Quantum free energy of two oscillators with a biquadratic coupling at T = 1

With ħ and Boltzmann's constant 1, H = (p_x² + p_y²)/2 + V on the whole plane, and V = x² + (1/2)y² + (1/2)x²y². Bound F = −T ln Z, where Z = tr e^(−H/T).

Bounds are rounded outwards (lower ones down, upper ones up), and the gaps between them come from the printed numbers.

Take a Gaussian state centred at 0 with covariances [2/5, 0; 0, 4/5] in position and [4/3, 0; 0, 7/6] in momentum. By Wick, ⟨x²y²⟩ = 8/25, ⟨x²⟩ = 2/5 and ⟨y²⟩ = 4/5, so ⟨H⟩ = 5/4 + 4/25 + 2/5 + 2/5 = 221/100. The covariances' product has eigenvalues (n + ½)² = 8/15, 14/15, and those Bose occupations give the entropy S = Σ[(n + 1)ln(n + 1) − n ln n] ≈ 1.50988. Any state has ⟨H⟩ − TS ≥ F (Gibbs–Bogoliubov), so F ≤ 0.7002.

Oscillator states |n,m⟩ of frequencies 5/3 and 4/3 have ⟨H⟩ = (9/40)nm + (371/240)n + (277/240)m + 207/160, whose lowest values are 1.294, 2.448, 2.840, 3.602, 4.219, 4.385. By Peierls's inequality their Boltzmann factors sum to at most Z, so all those with n, m ≤ 17 together give F ≤ 0.6967.

From below, V = x² + (1/2)y² + P with P = (1/2)(xy)² ≥ 0. Dropping P lowers every level, and leaves a harmonic well with floor 0 and ω² = 1, 2. The floor plus Σ T ln(2 sinh(ω/2T)), about 0.04132 + 0.42856, gives F ≥ 0.4698.

Golden–Thompson, tr e^(A+B) ≤ tr e^A e^B, puts F above its classical value: Z ≤ (T/2π) ∫e^(−V/T). The first factor is 0.159155, and interval arithmetic puts the integral at most 3.82083, so F ≥ 0.4974.

Jensen's inequality for paths about their centroid (Feynman–Hibbs) smears V with variance 1/(12T) = 1/12 into (1/2)x²y² + (25/24)x² + (13/24)y² + 37/288. The same formula then bounds Z from below, with an integral of at least 3.2013, so F ≤ 0.6744.

Now keep P, and let Π project on the harmonic well's states of few quanta. The levels of ΠHΠ bound F from above. Replacing P by the smaller PΠ(ΠPΠ)⁻¹ΠP (Bazley–Fox) bounds it from below, and changes only finitely many harmonic levels, so the rest sum exactly. Gaps are relative to the estimated mean energy above V's minimum, Δ ≈ 2.20.
quanta | states | F ≥ | F ≤ | gap/Δ | time
1 | 3 | 0.588 | 0.883 | 13% | <0.01 s
2 | 6 | 0.628 | 0.763 | 6.1% | <0.01 s
4 | 15 | 0.659 | 0.691 | 1.5% | <0.01 s
6 | 28 | 0.6676 | 0.6746 | 0.32% | <0.01 s
8 | 45 | 0.6693 | 0.6710 | 0.077% | 0.01 s
12 | 91 | 0.669859 | 0.669952 | 0.0042% | 0.02 s
16 | 153 | 0.6698844 | 0.6698906 | 0.00028% | 0.05 s
22 | 276 | 0.6698860 | 0.6698863 | 1.4×10⁻⁵% | 0.2 s
With 15 states the first levels lie in [1.2819, 1.2823], [2.415, 2.422], [2.824, 2.832], [3.51, 3.54], [4.19, 4.22], [4.35, 4.38].

These are the bounds on F over a range of temperatures, with each simple method's parameters chosen anew.
T | harmonic: F ≥ | classical: F ≥ | 276 states | Gaussian: F ≤ | Peierls: F ≤ | Hibbs: F ≤
2 | −2.018 | −1.608 | [−1.501, −1.500] | −1.392 | −1.419 | −1.499
1 | 0.469 | 0.497 | [0.669, 0.670] | 0.701 | 0.697 | 0.675
1/2 | 1.103 | 0.911 | [1.204, 1.205] | 1.213 | 1.214 | 1.227
1/4 | 1.201 | 0.792 | [1.278, 1.279] | 1.284 | 1.283 | 1.400